Exactly solvable pieces for the SU(6) Heisenberg model on a bond-depleted face-centred cubic lattice, J = (1, 2/3, 3/4, 1)

SU(6) spins, each with six colours, sit on an infinite face-centred cubic lattice with 1/3 of its bonds removed. Its 3D cell has four sites (A1 to A4), and A4(1,0,0) is A4 shifted by (1,0,0) cells. Each cell's 16 bonds form four symmetry classes:
class 1, J₁ = 1: A1–A4, A1–A4(1,0,0), A2–A3, A2–A3(1,0,0) (making chains)
class 2, J₂ = 2/3: A1–A3, A1–A3(1,−1,0), A2–A4(0,0,−1), A2–A4(1,1,−1) (making chains)
class 3, J₃ = 3/4: A1–A1(1,0,0), A2–A2(1,0,0), A3–A3(1,0,0), A4–A4(1,0,0) (making chains)
class 4, J₄ = 1: A1–A2, A1–A2(0,0,1), A3–A4(0,1,0), A3–A4(0,1,−1) (making chains)
H = Σ J Pᵢⱼ counts each bond once, and Pᵢⱼ swaps two sites' colours. Bound the ground-state energy per site, e.

Decimal bounds are rounded outwards (lower ones down, upper ones up). Gaps and percentages come from the printed numbers.

Let pₖ be the mean of ⟨P⟩ over class k. The classes have 1, 1, 1 and 1 bonds per site, so e = p₁ + (2/3)p₂ + (3/4)p₃ + p₄. An operator inequality on a small piece, averaged over its symmetry copies, constrains p₁, p₂, p₃ and p₄ in any state. Minimizing e under such constraints gives a lower bound. A piece's sites are numbered as listed. The sum C of all swaps within a set equals Σ (column − row) over the boxes of its Young diagram, which has at most six rows, and subsets' diagrams combine by the Littlewood–Richardson rule. Diagrams are given by row lengths, in the order of the C terms.

Single bonds allow −1 ≤ p₁, p₂, p₃, p₄ ≤ 1, so e ≥ −41/12, with the optimum p = (−1, −1, −1, −1).

Stars.
(a) On the six-arm star {A1, A2, A4, A1(1,0,0), A1(−1,0,0), A2(0,0,1), A4(1,0,0)}, P₁₂+P₁₃+P₁₄+P₁₅+P₁₆+P₁₇ = C(1…7) − C(2…7) has minimum −5, at [2,1⁵] [2,1⁴] (C = −14, −9), and next −4, for example at [2,2,1³] [2,2,1,1] (C = −9, −5). Its bonds 1–3, 1–7 (class 1), 1–4, 1–5 (class 3) and 1–2, 1–6 (class 4) give 2p₁ + 2p₃ + 2p₄ ≥ −5, which the last optimum's −6 violates.
(b) On the eight-arm star {A1, A2, A3, A4, A1(1,0,0), A1(−1,0,0), A2(0,0,1), A4(1,0,0), A3(1,−1,0)}, P₁₂+P₁₃+P₁₄+P₁₅+P₁₆+P₁₇+P₁₈+P₁₉ = C(1…9) − C(2…9) has minimum −5, at [2³,1³] [2³,1,1] (C = −15, −10), [3,2,1⁴] [3,2,1³] (C = −12, −7) and [4,1⁵] [4,1⁴] (C = −9, −4), and next −4. Its bonds 1–4, 1–8 (class 1), 1–3, 1–9 (class 2), 1–5, 1–6 (class 3) and 1–2, 1–7 (class 4) give 2p₁ + 2p₂ + 2p₃ + 2p₄ ≥ −5, which the last optimum's −8 violates.
By p₁ ≥ −1, p₄ ≥ −1, (a) and (b), e = (1/4)p₁ + (1/4)p₄ + (1/24)(2p₁ + 2p₃ + 2p₄) + (1/3)(2p₁ + 2p₂ + 2p₃ + 2p₄) ≥ −1/4 − 1/4 − 5/24 − 5/3 = −19/8, now at p = (−1, 0, −1/2, −1).

Simplices gain nothing, as p = (−1, 0, −1/2, −1) still satisfies both inequalities kept for these pieces: 2p₁ + p₃ ≥ −3, from equal weights on the triangle {A1, A4, A1(−1,0,0)}; and p₁ + p₂ + p₄ ≥ −3, from equal weights on the triangle {A1, A2, A3}.

Complete multipartite pieces gain nothing, as p = (−1, 0, −1/2, −1) still satisfies all 7 inequalities kept for these pieces, which aren't listed here.

Pieces with weighted inner bonds.
(c) On the triangle {A1, A4, A4(1,0,0)}, 2(P₁₂+P₁₃) − P₂₃ = 2C(1…3) − 3C(2,3) has minimum −3, at [1³] [1,1] (C = −3, −1) and [2,1] [2] (C = 0, 1), and next 3, for example at [2,1] [1,1] (C = 0, −1). Its bonds 1–2, 1–3 (class 1) and 2–3 (class 3), counted with their weights, give 4p₁ − p₃ ≥ −3, which the last optimum's −7/2 violates.
(d) The triangle {A1, A4, A2(0,0,1)} has the levels of (c). Its bonds 1–2 (class 1), 2–3 (class 2) and 1–3 (class 4), counted with their weights, give 2p₁ − p₂ + 2p₄ ≥ −3, which the last optimum's −4 violates.
By p₄ ≥ −1, (b), (c) and (d), e = (1/21)p₄ + (8/21)(2p₁ + 2p₂ + 2p₃ + 2p₄) + (1/84)(4p₁ − p₃) + (2/21)(2p₁ − p₂ + 2p₄) ≥ −1/21 − 40/21 − 1/28 − 2/7 = −191/84, now at p = (−11/14, −4/7, −1/7, −1).

Trial states give upper bounds.
A group of n sites, antisymmetrized in n colours, has P = −1 inside. Between groups of n and m sites with s colours in common, ⟨P⟩ = s/(nm).
Colour {A1, A2, A3, A3(1,0,0)} with 1,2,3,4, {A4, A2(0,−1,1), A3(0,−1,1), A2(−1,−1,1)} with 2,3,5,6 and {A1(0,0,1), A4(0,0,1), A1(−1,0,1), A4(−1,0,1)} with 1,4,5,6, and repeat by (2,0,−1), (1,0,1) and (0,1,0). Then p₁ = (7 × (−1) + 5 × 1/8)/12 = −17/32, p₂ = (2 × (−1) + 8 × 1/8 + 2 × 1/4)/12 = −1/24, p₃ = (4 × (−1) + 8 × 1/8)/12 = −1/4 and p₄ = (2 × (−1) + 10 × 1/8)/12 = −1/16, so e ≤ −233/288 < −0.8090.
Colour {A1, A4, A1(−1,0,0), A4(1,0,0), A4(−1,0,0), A3(1,−1,0)} with 1,2,3,4,5,6 and {A2, A1(1,0,0), A2(1,0,0), A3(1,0,0), A2(2,0,0), A3(2,0,0)} with 1,2,3,4,5,6, and repeat by (2,1,0), (1,0,1) and (1,−1,0). Then p₁ = (8 × (−1) + 4 × 1/6)/12 = −11/18, p₂ = (2 × (−1) + 10 × 1/6)/12 = −1/36, p₃ = (6 × (−1) + 6 × 1/6)/12 = −5/12 and p₄ = (2 × (−1) + 10 × 1/6)/12 = −1/36, so e ≤ −419/432 < −0.9699.
Random colours have e = 41/72, and the second state gains 665/432 on that.

Each row keeps the pieces above it, except in the last column. Gaps run from the exact fractions above to the −419/432 of the second state, relative to that gain.
pieces added | inequalities kept for these pieces (the strongest for each left side) | e ≥ | gap | e ≥ from these and single bonds
single bonds | 8 | −3.4167 | 159% | −3.4167
stars | 39 | −2.3750 | 91% | −2.3750
simplices | 2 | −2.3750 | 91% | −3.4167
complete multipartite pieces | 7 | −2.3750 | 91% | −3.4167
pieces with weighted inner bonds | 223 | −2.2739 | 85% | −3.4167
Of the inequalities kept in all rows together, 265 aren't printed above, as no bound in the table needs them.

So −2.2739 ≤ e ≤ −0.9699. The second state leaves slack 35/36 in p₄ ≥ −1, 17/6 in (b), 35/36 in (c) and 7/4 in (d). Multiplied by 1/21, 8/21, 1/84 and 2/21, that is 4%, 83%, 1% and 13% of the gap of 3943/3024 (101% in all, owing to rounding).

With unweighted pieces alone, the bound depends on the number of colours as follows:
colours | inequalities that decide | e ≥
2 | 2p₃ + 2p₄ ≥ −1 (four-arm star); 2p₂ + 2p₃ + 2p₄ ≥ −1 (six-arm star); 2p₁ + p₃ ≥ 0 (triangle); p₁ + p₂ + p₄ ≥ 0 (triangle) | −1/4
3 | 2p₁ + 2p₂ + 2p₄ ≥ −2 (six-arm star); 2p₁ + 2p₃ + 2p₄ ≥ −2 (six-arm star); 2p₁ + 2p₂ + 2p₃ + 2p₄ ≥ −2 (eight-arm star) | −1
4 | 2p₁ + 2p₂ + 2p₄ ≥ −3 (six-arm star); 2p₁ + 2p₃ + 2p₄ ≥ −3 (six-arm star); 2p₁ + 2p₂ + 2p₃ + 2p₄ ≥ −3 (eight-arm star) | −3/2
5 | 2p₁ + 2p₂ + 2p₄ ≥ −4 (six-arm star); 2p₁ + 2p₃ + 2p₄ ≥ −4 (six-arm star); 2p₁ + 2p₂ + 2p₃ + 2p₄ ≥ −4 (eight-arm star) | −2
6 | p₁ ≥ −1 (bond); p₄ ≥ −1 (bond); 2p₁ + 2p₃ + 2p₄ ≥ −5 (six-arm star); 2p₁ + 2p₂ + 2p₃ + 2p₄ ≥ −5 (eight-arm star) | −19/8
8 | p₁ ≥ −1 (bond); p₃ ≥ −1 (bond); p₄ ≥ −1 (bond); 2p₁ + 2p₂ + 2p₃ + 2p₄ ≥ −7 (eight-arm star) | −37/12